Weighted clusters for the transverse-field Ising ferromagnet on the doubled diamond lattice, J = (−1, −1), h = 5

Spins 1/2 with Pauli matrices X, Y, Z sit on the infinite doubled diamond lattice (two copies, or layers, joined site by site). Its 3D cell has four sites (A1 to A4), and A4(1,0,0) is A4 shifted by (1,0,0) cells. Each cell's ten bonds form two symmetry classes:
class 1, J₁ = −1: A1–A4, A1–A4(1,0,0), A1–A4(0,1,0), A1–A4(0,0,−1), A2–A3, A2–A3(1,0,0), A2–A3(0,1,0), A2–A3(0,0,−1) (in a layer, making separate nets)
class 2, J₂ = −1: A1–A2, A3–A4 (rungs, making dimers)
H = Σ J ZᵢZⱼ − h Σ Xᵢ counts each bond once, with h = 5. Bound the ground-state energy per site, e.

Bounds are rounded outwards (lower ones down, upper ones up). Gaps and percentages come from the printed numbers.

Let z₁, z₂ be the means of ⟨ZZ⟩ over each class and x that of ⟨X⟩ over the sites. Then e = −2z₁ − 0.5 z₂ − 5x. A site's X term anticommutes with its half of its bonds, of norm 2.5. Their squares add, so e ≥ −√(5² + 2.5²) ≥ −5.5902.

Any state bounds e from above. These repeat a unit along the given cell vectors, perhaps with commuting or disjoint gates on top, so that interval arithmetic can evaluate them on the infinite lattice.
optimized unit | repeated by | e ≤
four unentangled spins | (1,0,0) (0,1,0) (0,0,1) | −5 + 10⁻⁶
four spins with 10 commuting gates exp(−iθSᶻSᶻ), one a bond, in local axes | (1,0,0) (0,1,0) (0,0,1) | −5.1211
one 16-site cluster | (1,1,1) (1,0,2) (1,−1,−1) | −5.0770
one 16-site cluster joined by four 4-site gates | (1,1,1) (1,0,2) (1,−1,−1) | −5.1137

For Anderson's cluster bound, spread one cell's total couplings, −8 for z₁, −2 for z₂ and −20 for x, over the matching terms in a cluster, to make an operator W. Averaged over its symmetry copies, ⟨W⟩ = 4e in the ground state, so e ≥ λ/4 for its lowest eigenvalue λ. The weights can be tuned, and other terms added with weights that cancel over equivalent places, since neither changes that average. These are six of 29 clusters tried with tuned weights, each the best trade-off of bound and simplicity in its size range, except V, picked as a weaker contrast:
I, A1 with four of its five neighbours: A1, A2, A4(1,0,0), A4(0,1,0), A4(0,0,−1)
II, A1 with its five neighbours: A1, A2, A4, A4(1,0,0), A4(0,1,0), A4(0,0,−1)
III, A1 with its five neighbours and three further sites: A1, A4, A2, A4(1,0,0), A4(0,1,0), A4(0,0,−1), A3(1,0,0), A3(0,1,0), A3(0,0,−1)
IV, a class-2 bond with its eight neighbours: A1, A2, A3, A4, A3(1,0,0), A3(0,1,0), A3(0,0,−1), A4(1,0,0), A4(0,1,0), A4(0,0,−1)
V, A1 with four of its five neighbours and six further sites: A1, A4, A4(1,0,0), A4(0,1,0), A4(0,0,−1), A3(1,0,0), A3(0,1,0), A3(0,0,−1), A1(−1,0,0), A1(0,−1,0), A1(0,0,1)
VI, A1 with its five neighbours and seven further sites: A1, A4, A2, A3, A4(1,0,0), A4(0,1,0), A4(0,0,−1), A3(1,0,0), A3(0,1,0), A3(0,0,−1), A1(−1,0,0), A1(0,−1,0), A1(0,0,1)

The table has certified lower bounds on e, with the number of free weights in brackets. The gap is from a row's best bound to the best trial state's energy, relative to that energy's magnitude, 5.1211.
cluster | sites | bonds by class | equal weights | tuned weights | added pair terms | added three-site terms | gap | seconds
I | 5 | 3+1 | −5.4118 | −5.2430 (2) | none free | none free | 2.4% | <0.1
II | 6 | 4+1 | −5.3978 | −5.2059 (2) | none free | none free | 1.7% | 0.2
III | 9 | 7+4 | −5.3054 | −5.1873 (7) | −5.1772 (28) | −5.1770 (140) | 1.1% | 9
IV | 10 | 8+5 | −5.2958 | −5.1780 (2) | −5.1770 (4) | −5.1770 (11) | 1.1% | 0.6
V | 11 | 7+3 | −5.3827 | −5.2243 (6) | −5.2135 (25) | −5.2134 (136) | 1.8% | 37
VI | 13 | 11+5 | −5.2929 | −5.1666 (12) | −5.1488 (60)* | not run | 0.54% | 65
A * marks a search that stopped early. On VI, tuned weights close 74% of the gap from −5.2929 and added pair terms 10%. The 10 sites of IV beat the 11 of V by 0.0364.

Number the sites of IV from 1 to 10. Each row's terms share its weight evenly.
for | terms | equal weight | mean in a ground state of that W | tuned weight
z₁ | 1–4, 1–8, 1–9, 1–10, 2–3, 2–5, 2–6, 2–7 | −8 | 0.283 | −8
z₂ | 1–2 | −0.4 | 0.211 | −1.7
z₂ | 3–4, 5–8, 6–9, 7–10 | −1.6 | 0.139 | −0.3
x | 1, 2 | −4 | 0.851 | −15.5
x | 3, 4, 5, 6, 7, 8, 9, 10 | −16 | 0.951 | −4.5
Equal weights let x be 0.851 on site 1 but 0.951 on the equivalent site 3. Tuning gives these two terms the weights −7.8 and −0.56, and both means become 0.946 in a mixture of the tuned W's lowest states. With these rounded weights, interval Cholesky factorization proves W ≥ −20.7120, so e ≥ −5.1780.

The best lower bound is the table's entry for VI with added pair terms, whose certificate isn't printed. So −5.1488 ≤ e ≤ −5.1211, which is 0.1211 to 0.1488 below the unentangled state's −5. Quantum Monte Carlo on 864 sites at temperature 1/10 gives an uncertified −5.1310 ± 0.0009, 64% of the way from the lower bound to the upper.
uncertified mean | optimum of cluster VI | best trial state | difference × coefficient in e
z₁ | 0.1491 | 0.0941 | 0.1100
z₂ | 0.1351 | 0.0941 | 0.0205
x | 0.9565 | 0.9772 | −0.1035
The last column adds up to 0.0270, which differs from cluster VI's gap of 0.0277 as its optimum's means are only approximate.

Retuning cluster IV, without added terms, at other values of h gives these bounds, beside its uncertified means:
h | e ≥ | z₁ | z₂ | x
2 | −2.9077 | 0.83 | 0.83 | 0.42
3 | −3.4557 | 0.56 | 0.53 | 0.69
4 | −4.2578 | 0.30 | 0.25 | 0.88
6 | −6.1367 | 0.14 | 0.11 | 0.97
7 | −7.1114 | 0.11 | 0.08 | 0.98
9 | −9.0816 | 0.07 | 0.06 | 0.99
Used as a trial state at another h, the original ground state has energy e + (−x)(h − 5), which can't be below that row's bound. Since e ≤ −5.1211, h = 9 gives x ≤ (−9.0816 + 5.1211)/(−4) ≤ 0.991 and h = 4 gives x ≥ (−4.2578 + 5.1211)/1 ≥ 0.863.